Making a bootstrap see the offset charge of a loop of three Josephson junctions

Superconducting islands 1 and 2 and the ground, 0, are joined by the junctions 1–0 (area 0.5), 1–2 (two pairs at a time) and 2–0 (area 0.5). A junction of the default area, 1, has capacitance C and Josephson energy 3, in units of e²/2C. A further capacitance C joins each of 1–0 and 2–0. H = 4(n − g)ᵀc⁻¹(n − g) + V, where c is the capacitance matrix in units of C, nⱼ = −i ∂/∂φⱼ counts Cooper pairs, with no cut-off, the offset charges are g = (0.5, 0), and
  V = −1.5 cos φ₁ − 1.5 cos φ₂ − 3 cos(2φ₁ − 2φ₂).
Bound the ground energy E₀.

Bounds, including those on ε, are rounded outwards (lower ones down, upper ones up). Gaps and percentages come from the printed numbers.

Here c = [2.5, −1; −1, 2.5], so the charging energy at g = 0 is (40n₁² + 32n₁n₂ + 40n₂²)/21. With the offsets it is (40n₁² + 32n₁n₂ + 40n₂² − 40n₁ − 16n₂ + 10)/21. With uⱼ = exp(iφⱼ), n − g has the same commutators as n, so squares alone can't prove more than the ground energy at g = 0. But charges are integers, which makes each of these products P nonnegative:
  n₁(n₁ − 1), n₂(n₂ − 1), (n₁ + n₂)(n₁ + n₂ − 1), (n₁ − n₂)(n₁ − n₂ − 1)

The bound that ignores the offset is min ε, where ε is the local energy of any exp F at g = 0. Take
  F = 0.46 cos φ₁ + 0.46 cos φ₂ + 0.26 cos(2φ₁ − 2φ₂)
  ∂₁F = −0.46 sin φ₁ − 0.52 sin(2φ₁ − 2φ₂)
  ∂₂F = −0.46 sin φ₂ + 0.52 sin(2φ₁ − 2φ₂)
  ε = (−18692 − 16375 cos φ₁ − 16375 cos φ₂ + 5290 cos 2φ₁ + 4232 cos(φ₁ + φ₂) − 4232 cos(φ₁ − φ₂) + 5290 cos 2φ₂ − 7176 cos(2φ₁ − φ₂) − 7176 cos(φ₁ − 2φ₂) − 16350 cos(2φ₁ − 2φ₂) + 7176 cos(3φ₁ − 2φ₂) + 7176 cos(2φ₁ − 3φ₂) + 8112 cos(4φ₁ − 4φ₂))/26250
A sum of squares proves ε ≥ −2.36, so E₀ ≥ −2.36. On the charge states (−1, 1), (0, 0), (0, 1), (1, −1), (1, 0),
  H = [82/21, 0, −0.75, −1.5, 0; 0, 10/21, −0.75, 0, −0.75; −0.75, −0.75, 34/21, 0, 0; −1.5, 0, 0, 34/21, −0.75; 0, −0.75, 0, −0.75, 10/21],
and the vector (0.23, 0.96, 0.4, 0.49, 1) gives E₀ ≤ −0.6.

Level L imposes ⟨O†O⟩ ≥ 0 on products of up to L of V's exponentials, or up to L − 1 and one charge, and ⟨O†PO⟩ ≥ 0 on products of up to L − 1. The duals are checked exactly. The gap is the distance to the best upper bound, relative to the shift E₀(g) − E₀(0) ≈ 0.0360.

L | free moments | lower bound without P | with P | gap | seconds
1 | 23 | −2.457 | −2.457 | 24 | 0.04
2 | 138 | −1.66412 | −1.64742 | 1.3 | 0.7

A trial state with all |nⱼ| ≤ 15 gives E₀ ≤ −1.599. At g = 0, the last bound without P and a similar trial state put E₀(0) in [−1.66412, −1.63557], so these bounds don't prove that the shift is positive. At level 2 the heaviest term with P is about 0.44 O†PO, with P = (n₁ + n₂)(n₁ + n₂ − 1) and O ≈ 1 − 0.1u₁ − 0.1u₂ − 0.1u₂⁻¹ − 0.1u₁⁻¹, rounded to tenths and without any smaller terms.

kept at level 2 (selected cases) | lower bound | part of the full gain
no P | −1.66412 | 0%
only ⟨P⟩ ≥ 0 | −1.66412 | 0%
only single islands' P | −1.65787 | 37.4%
only P = n₁(n₁ − 1) | −1.65787 | 37.4%
only P = n₂(n₂ − 1) | −1.66412 | 0%
only P = (n₁ + n₂)(n₁ + n₂ − 1) | −1.65037 | 82.3%
everything | −1.64742 | 100%

The last optimum without P has ⟨n⟩ = g, and its least ⟨P⟩ is ⟨(n₁ + n₂)(n₁ + n₂ − 1)⟩ = 0.12, so ⟨P⟩ ≥ 0 by itself doesn't exclude it.

As the first offset varies:

g₁ | E₀, from level 2 and a trial state
0 | [−1.665, −1.635]
0.1 | [−1.665, −1.632]
0.2 | [−1.664, −1.623]
0.3 | [−1.658, −1.612]
0.4 | [−1.651, −1.603]